Temple and Schur bounds for Cr₂Fe₂ as a cubane

Sites 1, 2 are Cr³⁺ (s = 3/2); sites 3, 4 are Fe³⁺ (s = 5/2). H = Σ J Sᵢ·Sⱼ over 6 bonds (model values, cm⁻¹):
J = 30 on 1–3, 2–3, 2–4
J = 26 on 1–4
J = 20 on 3–4
J = 16 on 1–2
Bound E(S), the lowest energy of total spin S, and find the ground state's spin.

Bounds are rounded outwards (lower ones down, upper ones up), and the squared elements w and the terms of Schur's sum are rounded up. Errors and differences come from the printed numbers.

With S(…) summing spins, H is H₀ = 16 S₁·S₂ + 20 S₃·S₄ + 30 S(1,2)·S(3,4) plus V = −4 S₁·S₄. If S(1,2) and S(3,4) have spins a and b, H₀ has Kambe's levels ε = −7 a(a+1) − 5 b(b+1) + 15 S(S+1) − 235. Also −4 S₁·S₄ ≥ −4×(3/2)×(5/2) = −15.

By Weyl, a sector's nth level is at least its nth ε − 15; ρ is this bound for n = 2. Its first Kambe state has ⟨H⟩ = η ≥ E, where each bond of V adds J × projection factors × the dot product of the groups it joins. V's squared elements w to other states follow from 6j symbols, and only nonzero ones are listed. Temple gives E ≥ η − Σw/(ρ − η) if η < ρ. The Schur complement gives E ≥ L if L < ρ and Σ w/(ε − 15 − L) ≤ η − L.

S = 1, 10 multiplets: (a, b) = (3, 4) at ε = −389, (3, 3) at −349, (3, 2) at −319, (2, 3) at −307, …
  η = −389 − 4×(1/2)×(1/2)×(−15) = −374, and ρ = −364.
  To (3, 3) at −349: w = 4²×15/28 < 8.572
  To (2, 3) at −307: w = 4²×15/7 < 34.29
  Temple: E ≥ −374 − 42.862/10 ≥ −378.287.
  Schur: L = −375.395 works, as 8.572/11.395 + 34.29/53.395 ≤ 0.7523 + 0.6422 = 1.3945 ≤ 1.395.

S = 0, 4 multiplets: (a, b) = (3, 3) at ε = −379, (2, 2) at −307, (1, 1) at −259, (0, 0) at −235.
  η = −379 − 4×(1/2)×(1/2)×(−12) = −367, and ρ = −322.
  To (2, 2) at −307: w = 4²×243/80 = 48.6
  Temple: E ≥ −367 − 48.6/45 ≥ −368.080.
  Schur: L = −368.056 works, as 48.6/46.056 ≤ 1.0553 ≤ 1.056.

S = 2, 14 multiplets: (a, b) = (3, 5) at ε = −379, (3, 4) at −329, (3, 3) at −289, (2, 4) at −287, …
  η = −379 − 4×(1/2)×(1/2)×(−18) = −361, and ρ = −344.
  To (3, 4) at −329: w = 4²×11/24 < 7.334
  To (2, 4) at −287: w = 4²×55/48 < 18.34
  Temple: E ≥ −361 − 25.674/17 ≥ −362.511.
  Schur: L = −361.721 works, as 7.334/17.721 + 18.34/59.721 ≤ 0.4139 + 0.3071 = 0.721 ≤ 0.721.

Diagonalization certifies −374.72425 ≤ E(1) ≤ −374.72424. Errors from that upper end, relative to η − E ≈ −374 + 374.72424 = 0.72424, with Schur and Ritz keeping the lowest Kambe states exactly:
  Weyl: ≥ −404 (4042%)
  Temple: ≥ −378.287 (492%)
  1 state: ≥ −375.395 (93%), ≤ −374 (100%)
  2 states: ≥ −374.924 (28%), ≤ −374.236 (67%)
  3 states: ≥ −374.923 (27%), ≤ −374.238 (67%)
  5 states: ≥ −374.72489 (0.090%), ≤ −374.7200 (0.59%)
  9 states: ≥ −374.72425 (<0.01%), ≤ −374.72421 (<0.01%)
With the true second level, about −339.11, in place of ρ, Temple's formula would give −374 − 42.862/34.89 ≈ −375.228, an error of 70%.

For other spins Weyl gives E(3) ≥ −304 from (3, 5), E(4) ≥ −184 from (3, 5), E(5) ≥ −34 from (3, 5), and no less for the rest. So S = 1 is lowest, by between −368.056 + 374.72424 = 6.66824 and −367 + 374.72425 = 7.72425 cm⁻¹.